An exciton in a square quantum well

An electron and a hole with m_h/m_e = 4 lie between hard walls at z = 0 and 0.75. With p their relative momentum in the plane and r their distance, H = ½p² − 0.4∂²/∂z_e² − 0.1∂²/∂z_h² − 1/r, in effective atomic units. In the continuum, enclose E, the second level with L_z = 0 that is even about the midplane, measured from (8/9)π².

Bounds are rounded outwards (lower ones down, upper ones up), with the costs Δ rounded down, and θ and the lowest K up. Percentages come from the printed bounds, and the one after “at most” is rounded up.

With ρ the distance in the plane, 1/r ≤ 1/ρ gives the two-dimensional level n = 3/2, E ≥ −2/9.

Subband n is sin(nπz/0.75). The next six pairs of electron and hole subbands of even parity, (1, 3), (2, 2), (1, 5), (2, 4), (3, 1) and (3, 3), cost 8/5, 3, 24/5, 27/5, 32/5 and 8 times (8/9)π² more than the lowest, or at least Δ = 14, 26.3, 42.1, 47.3, 56.1 and 70.1. Hydrogen's ground state gives ⟨1/r⟩ ≤ √(2⟨K⟩) for the whole kinetic energy K. The ratio of that bound to K's excess over the threshold falls as K grows. So in the higher subbands it is greatest at their lowest K, about 22.9, where it's √45.8/14 ≤ θ = 0.49. So 0.51Δ is left after the attraction. Let V(ρ) be the elements of 1/r from the lowest subband, with V₁ the diagonal one. Keeping that subband alone, the planar well of depth V₁ bounds E from above. Completing a square with each higher subband's remaining cost gives the deeper well W = V₁ + ΣV²/(0.51Δ), which bounds it from below. The table shows three of the V. Its W sums five, unrounded, and charges the rest of the variance to the sixth Δ.
ρ | 1/ρ | V₁ | V to (1, 3) | V to (2, 2) | V to (1, 5) | variance of 1/r | W | 0.99/ρ + 0.003
0.03 | 33.3 | 10.7 | −2.2 | 4.3 | −0.046 | 73 | 14.2 | 33.0
0.06 | 16.7 | 8.03 | −1.4 | 2.6 | −0.044 | 20 | 9.14 | 16.5
0.1 | 10.0 | 6.19 | −0.87 | 1.6 | −0.039 | 5.9 | 6.56 | 9.90
0.2 | 5.00 | 3.97 | −0.35 | 0.64 | −0.027 | 0.75 | 4.03 | 4.95
0.4 | 2.50 | 2.29 | −0.096 | 0.17 | −0.012 | 0.048 | 2.30 | 2.48
0.8 | 1.25 | 1.22 | −0.017 | 0.030 | −0.0028 | 0.0015 | 1.22 | 1.24
1 | 1.00 | 0.983 | −0.0095 | 0.016 | −0.0016 | 4.5e-4 | 0.983 | 0.993
3 | 0.333 | 0.333 | −3.9e-4 | 6.7e-4 | −7.1e-5 | 7.7e-7 | 0.333 | 0.333
5 | 0.200 | 0.200 | −8.5e-5 | 1.5e-4 | −1.6e-5 | 3.6e-8 | 0.200 | 0.201
10 | 0.100 | 0.100 | −1.1e-5 | 1.8e-5 | −2.0e-6 | 5.7e-10 | 0.100 | 0.102
The last column is proved to exceed W, so E ≥ −0.003 − 0.99²/(2·1.5²) ≥ −0.221. The mean squared separation along z is 0.5625·(1/6 − 1/π²) ≈ 0.0368, so far out V₁ ≈ 1/ρ − 0.0184/ρ³.

Fine staircases put V₁'s level between −0.18400 and −0.18365, so E ≤ −0.18365. All the V² add up to the variance of 1/r in the lowest subband, so W's sum can stop after a few terms, with the remainder charged to the next Δ:
terms | next Δ | lower | gap/binding | seconds
0 | 14 | −0.19475 | 6.0% | 0.8
1 | 26.3 | −0.18976 | 3.3% | 0.7
2 | 42.1 | −0.18835 | 2.6% | 0.8
3 | 47.3 | −0.18810 | 2.4% | 0.7
5 | 70.1 | −0.18751 | 2.1% | 0.8
So one subband misses at most 2.2% of the binding energy, which is taken at the upper bound. The staircases' own error is 9.1% of the last gap.

The one-subband state has ⟨ρ⟩ ≈ 4.20 and ⟨V₁⟩ ≈ 0.345, and ⟨V²⟩/Δ is 0.0051/14 ≈ 3.6e-4 for (1, 3), 0.018/26.3 ≈ 6.8e-4 for (2, 2), 1.1e-5/42.1 ≈ 2.6e-7 for (1, 5), 0.0019/47.3 ≈ 4.0e-5 for (2, 4) and 0.0051/56.1 ≈ 9.1e-5 for (3, 1) (uncertified).

Scaling the width, with each E measured from its own subband:
width | θ | lower | upper | gap/binding
0.225 | 0.15 | −0.205098 | −0.204666 | 0.21%
0.45 | 0.29 | −0.19527 | −0.19397 | 0.67%
0.6 | 0.39 | −0.19072 | −0.18842 | 1.2%
0.75 | 0.49 | −0.18751 | −0.18365 | 2.1%
0.9 | 0.58 | −0.18575 | −0.17946 | 3.5%